Order of two Bloch levels at M in a simple cubic lattice with space group Pm3̄n

A particle in the infinite continuum has H = −∇² + V, with

V = 0.2 C₁ − 0.1 C₂
C₁ = cos(x + y) + cos(x − y) + cyclic
C₂ = cos 2x cos y − cos 2x cos z + cyclic

Lengths are in units of a/2π and energies of (2πħ/a)²/2m, for a cube of side a. Reciprocal vectors G = (h, j, l) have integer entries, and |G|² = h² + j² + l².

At Bloch vector k = (1/2, 1/2, 0), sector A is even under (x, y, z) → (x, y, −z), and odd under (−y + π, −x + π, z + π) and (y + π, x + π, z + π). Sector B is even under (−x, y, z), (−y + π, −x + π, z + π) and (x, y, −z). Bound their lowest levels, E_A and E_B, and Δ = E_B − E_A. “+ cyclic” adds the two images, under x → y → z → x, of all the terms before it in its sum.

Bounds are rounded outwards (lower ones down, upper ones up), and each term in a sum's upper bound is rounded up. Percentages, and bounds on Δ for this V, come from the printed numbers.

Term by term V ≥ −(0.2×6 + 0.1×6) = −1.8, and subdividing the cell proves V ≥ v = −0.801.

Sector A has symmetrized waves of kinetic energy 0.5, 1.5, 2.5, …, of which eleven are needed.

function | kinetic energy t | mean square
f₁ = cos(x/2 + y/2) | 0.5 | 1/2
f₂ = cos(x/2 − y/2) cos z | 1.5 | 1/4
f₃ = cos(3x/2 + y/2) − cos(x/2 + 3y/2) | 2.5 | 1
f₄ = cos(3x/2 − y/2) + cos(x/2 − 3y/2) | 2.5 | 1
f₅ = cos(3x/2 + y/2) cos z + cos(x/2 + 3y/2) cos z | 3.5 | 1/2
f₆ = cos(3x/2 − y/2) cos z − cos(x/2 − 3y/2) cos z | 3.5 | 1/2
f₇ = cos(3x/2 + 3y/2) | 4.5 | 1/2
f₈ = cos(5x/2 − y/2) − cos(x/2 − 5y/2) | 6.5 | 1
f₉ = cos(3x/2 + y/2) cos 2z − cos(x/2 + 3y/2) cos 2z | 6.5 | 1/2
f₁₀ = cos(5x/2 + y/2) cos z − cos(x/2 + 5y/2) cos z | 7.5 | 1/2
f₁₁ = cos(5x/2 + 3y/2) − cos(3x/2 + 5y/2) | 8.5 | 1

C₁f₁ = (1/2) f₁ + 2 f₂ + (1/2) f₄ + f₅ + (1/2) f₇
C₂f₁ = (1/4) f₃ − (1/2) f₆ + (1/4) f₈ + (1/2) f₉ − (1/2) f₁₀ + (1/4) f₁₁
Vf₁ = 0.1 f₁ + 0.4 f₂ − 0.025 f₃ + 0.1 f₄ + 0.2 f₅ + 0.05 f₆ + 0.1 f₇ − 0.025 f₈ − 0.05 f₉ + 0.05 f₁₀ − 0.025 f₁₁

So f₁ has energy θ = 0.5 + 0.1 = 0.6, and squared couplings (after normalization) w₂ = 0.4²/2 = 0.08, w₃ = 0.025²×2 = 0.00125, w₄ = 0.1²×2 = 0.02, w₅ = 0.2² = 0.04, w₆ = 0.05² = 0.0025, w₇ = 0.1² = 0.01, w₈ = 0.025²×2 = 0.00125, w₉ = 0.05² = 0.0025, w₁₀ = 0.05² = 0.0025 and w₁₁ = 0.025²×2 = 0.00125. W = V − v is nonnegative with mean 0.901 in f₁, so Cauchy–Schwarz gives W ≥ |Wf₁⟩⟨Wf₁|/⟨f₁, Wf₁⟩ (Aronszajn). This rank-one term lifts the lowest level of −∇² + v from −0.301 to at least E, for any E between that and the next level, 0.699, at which Σ w/(t + v − E) ≤ 0.901²/(E + 0.301) − 0.901. At E = 0.37 the left side is 0.08/0.329 + 0.02125/1.329 + 0.0425/2.329 + 0.01/3.329 + 0.00375/5.329 + 0.0025/6.329 + 0.00125/7.329 ≤ 0.244 + 0.016 + 0.019 + 0.004 + 0.001 + 0.001 + 0.001 = 0.286 and the right is at least 0.308, so E_A ≥ 0.37. V averages 0.1 in f₂, so f₁ + u f₂ has energy (0.6 + 0.4 u + 0.8 u²)/(1 + 0.5 u²), and u = −0.37 gives E_A ≤ 0.53.

Sector B starts at t = 0.5, 2.5, 3.5, …, of which nine are needed.

function | t | mean square
g₁ = cos(x/2) sin(y/2) | 0.5 | 1/4
g₂ = cos(3x/2) sin(y/2) − cos(x/2) sin(3y/2) | 2.5 | 1/2
g₃ = cos(3x/2) sin(y/2) cos z + cos(x/2) sin(3y/2) cos z | 3.5 | 1/4
g₄ = cos(3x/2) sin(3y/2) | 4.5 | 1/4
g₅ = cos(x/2) sin(y/2) cos 2z | 4.5 | 1/8
g₆ = cos(5x/2) sin(y/2) + cos(x/2) sin(5y/2) | 6.5 | 1/2
g₇ = cos(3x/2) sin(y/2) cos 2z − cos(x/2) sin(3y/2) cos 2z | 6.5 | 1/4
g₈ = cos(5x/2) sin(y/2) cos z − cos(x/2) sin(5y/2) cos z | 7.5 | 1/4
g₉ = cos(5x/2) sin(3y/2) − cos(3x/2) sin(5y/2) | 8.5 | 1/2

C₁g₁ = −(1/2) g₁ − (1/2) g₂ + g₃ + (1/2) g₄
C₂g₁ = −(1/4) g₂ − (1/2) g₃ + (1/2) g₄ + g₅ − (1/4) g₆ + (1/2) g₇ − (1/2) g₈ + (1/4) g₉
Vg₁ = −0.1 g₁ − 0.075 g₂ + 0.25 g₃ + 0.05 g₄ − 0.1 g₅ + 0.025 g₆ − 0.05 g₇ + 0.05 g₈ − 0.025 g₉

Here θ = 0.5 − 0.1 = 0.4, and w₂ = 0.075²×2 = 0.01125, w₃ = 0.25² = 0.0625, w₄ = 0.05² = 0.0025, w₅ = 0.1²/2 = 0.005, w₆ = 0.025²×2 = 0.00125, w₇ = 0.05² = 0.0025, w₈ = 0.05² = 0.0025 and w₉ = 0.025²×2 = 0.00125. Now W has mean 0.701, and E = 0.363 lies between −0.301 and 1.699. The sum is 0.01125/1.336 + 0.0625/2.336 + 0.0075/3.336 + 0.00375/5.336 + 0.0025/6.336 + 0.00125/7.336 ≤ 0.0085 + 0.0268 + 0.0023 + 0.0008 + 0.0004 + 0.0002 = 0.0390, against 0.701²/0.664 − 0.701 ≥ 0.039, so E_B ≥ 0.363. V averages 0.025 in g₃, so g₁ + u g₃ has energy (0.4 + 0.5 u + 3.525 u²)/(1 + u²), and u = −0.079 gives E_B ≤ 0.381.

So far −0.167 ≤ Δ ≤ 0.011, which leaves the order open. Now let P project on a sector's n functions of least kinetic energy, listed above or not. Ritz's upper bound ignores the rest. Schur's lower bound keeps the couplings to them, but lowers V to −0.801 among them. Aronszajn's lowers W = V + 0.801 ≥ 0 to WP(PWP)⁻¹PW, and also bounds the second level, which Temple's inequality needs.

sector | n | Ritz (upper) | Schur | Aronszajn | Temple | (upper − best lower)/splitting | time
A | 1 | 0.60 | 0.33 | 0.38 | 0.14 | 164% | 4 ms
A | 4 | 0.521 | 0.501 | 0.502 | 0.470 | 14% | 4 ms
A | 9 | 0.5086 | 0.5062 | 0.5062 | 0.4965 | 1.8% | 4 ms
A | 21 | 0.506500 | 0.506474 | 0.506474 | 0.506263 | 0.019% | 5 ms
A | 52 | 0.50647579 | 0.50647568 | 0.50647568 | 0.50647399 | 8.2×10⁻⁵% | 10 ms
B | 1 | 0.400 | 0.361 | 0.363 | 0.332 | 28% | 4 ms
B | 3 | 0.3759 | 0.3719 | 0.3719 | 0.3675 | 3.0% | 4 ms
B | 7 | 0.37331 | 0.37233 | 0.37235 | 0.37019 | 0.72% | 4 ms
B | 16 | 0.3724225 | 0.3724202 | 0.3724202 | 0.3724068 | 0.0017% | 5 ms

Hence −0.13405559 ≤ Δ ≤ −0.13405318, and B is lower. Among all the levels at this k (uncertified), E_A is shared by bands 3 and 4 and E_B is band 2.

First-order perturbation theory gives Δ = −0.2. Second order gives 0.6 − 0.08/1 − 0.02125/2 − 0.0425/3 − 0.01/4 − 0.00375/6 − 0.0025/7 − 0.00125/8 ≈ 0.4916 for A, which is provably too low, by about 11% of |Δ|. For B it gives 0.4 − 0.01125/2 − 0.0625/3 − 0.0075/4 − 0.00375/6 − 0.0025/7 − 0.00125/8 ≈ 0.3705, which is provably too low, by about 1.4% of |Δ|.

With λV in place of V, the two unrounded second-order sums predict Δ ≈ −0.2 λ + 0.07896 λ².

λ | predicted | certified Δ
−1 | 0.279 | [0.284, 0.285]
0.25 | −0.0451 | [−0.0453, −0.0452]
0.5 | −0.0803 | [−0.0819, −0.0818]
1 | −0.121 | [−0.135, −0.134]
2 | −0.0842 | [−0.185, −0.184]
4 | 0.463 | [−0.191, −0.190]